A conformal image of the disc, of degree 6

The region is the image of |z| < 1 under f = z + z²/2 + 2z³/9 + z⁴/12 + z⁵/15 + z⁶/18. Bound the lowest eigenvalue λ of the continuum −∇² with a hard wall.

Bounds are rounded outwards (lower ones down, upper ones up). Gaps and percentages come from the printed bounds.

Here f′ = 1 + z + 2z²/3 + z³/3 + z⁴/3 + z⁵/3. As (1 − z)f′ = 1 − z²/3 − z³/3 − z⁶/3 has a positive real part, f is close-to-convex and so one-to-one (Kaplan). Pulled back to the disc, with z = r exp(iθ), the problem is −∇²ψ = λ|f′|²ψ. The area is π(1 + 1/2 + 4/27 + 1/36 + 1/45 + 1/54) ≤ 1.71667π, so with j = 2.4048255…, Faber–Krahn gives λ ≥ j²/1.71667 ≥ 3.368. The trial state 1 − r² gives λ ≤ 1/(1/6 + 1/24 + 1/135 + 1/1080 + 1/1890 + 1/3024) ≤ 4.598. The torsion function solves −∇²w₁ = |f′|² term by term:

source | term of w₁ | ∫source×w₁/π
1 | (1 − r²)/4 | 541/3024
r² | (1 − r⁴)/16 | 0.062260
4r⁴/9 | (1 − r⁶)/81 | 0.014204
r⁶/9 | (1 − r⁸)/576 | 0.002169
r⁸/9 | (1 − r¹⁰)/900 | 0.001464
r¹⁰/9 | (1 − r¹²)/1296 | 0.001056
2r × cos θ | (r − r³)/4 × cos θ | 151/2520
4r³/3 × cos θ | (r − r⁵)/18 × cos θ | 0.020466
4r⁵/9 × cos θ | (r − r⁷)/108 × cos θ | 0.004161
2r⁷/9 × cos θ | (r − r⁹)/360 × cos θ | 0.001404
2r⁹/9 × cos θ | (r − r¹¹)/540 × cos θ | 0.001012
4r²/3 × cos 2θ | (r² − r⁴)/9 × cos 2θ | 0.009142
2r⁴/3 × cos 2θ | (r² − r⁶)/48 × cos 2θ | 0.002792
4r⁶/9 × cos 2θ | (r² − r⁸)/135 × cos 2θ | 0.001257
2r⁸/9 × cos 2θ | (r² − r¹⁰)/432 × cos 2θ | 0.000453
2r³/3 × cos 3θ | (r³ − r⁵)/24 × cos 3θ | 0.001378
2r⁵/3 × cos 3θ | (r³ − r⁷)/60 × cos 3θ | 0.000935
4r⁷/9 × cos 3θ | (r³ − r⁹)/162 × cos 3θ | 0.000451
2r⁴/3 × cos 4θ | (r⁴ − r⁶)/30 × cos 4θ | 1/1575
2r⁶/3 × cos 4θ | (r⁴ − r⁸)/72 × cos 4θ | 0.000457
2r⁵/3 × cos 5θ | (r⁵ − r⁷)/36 × cos 5θ | 1/4536

The last column adds up to m₁ ≤ 0.36474. The disc with the same torsional rigidity πm₁ has a lower level (Kohler-Jobin), so λ ≥ j²/√(8m₁) ≥ 3.3855. Iterate −∇²wₙ₊₁ = |f′|²wₙ exactly, with mₙ = ∫|f′|²wₙ/π and m₀ = area/π. Then wₙ has the energy m₂ₙ₋₁/m₂ₙ, an upper bound, and the variance m₂ₙ₋₂/m₂ₙ − (m₂ₙ₋₁/m₂ₙ)². From below, Payne–Rayner's (∫ψ)² ≥ (4π/λ)∫ψ² gives λ²ⁿ⁺¹ ≥ 4/m₂ₙ, and Temple can use λ₂ ≥ 6.73, twice Faber–Krahn's bound (Krahn–Szegő).

n | m₂ₙ₋₁ | m₂ₙ | variance | Payne–Rayner | Temple | upper | Temple's gap/upper | time so far
1 | 0.36473868 | 0.10363718 | 4.178 | 3.3794 | 2.218 | 3.520 | 37% | 3 ms
2 | 0.030380471 | 0.0089506693 | 0.058 | 3.3887 | 3.376 | 3.3943 | 0.54% | 20 ms
3 | 0.0026394149 | 0.00077845333 | 0.00193 | 3.3893 | 3.39001 | 3.39059 | 0.017% | 80 ms

The best mixtures of the first two, three and four iterates put λ in [3.3828, 3.3911], [3.390437, 3.390457] and [3.390456, 3.390457]. Against the last upper bound, Faber–Krahn is 0.66% too low, and Kohler-Jobin 0.15%.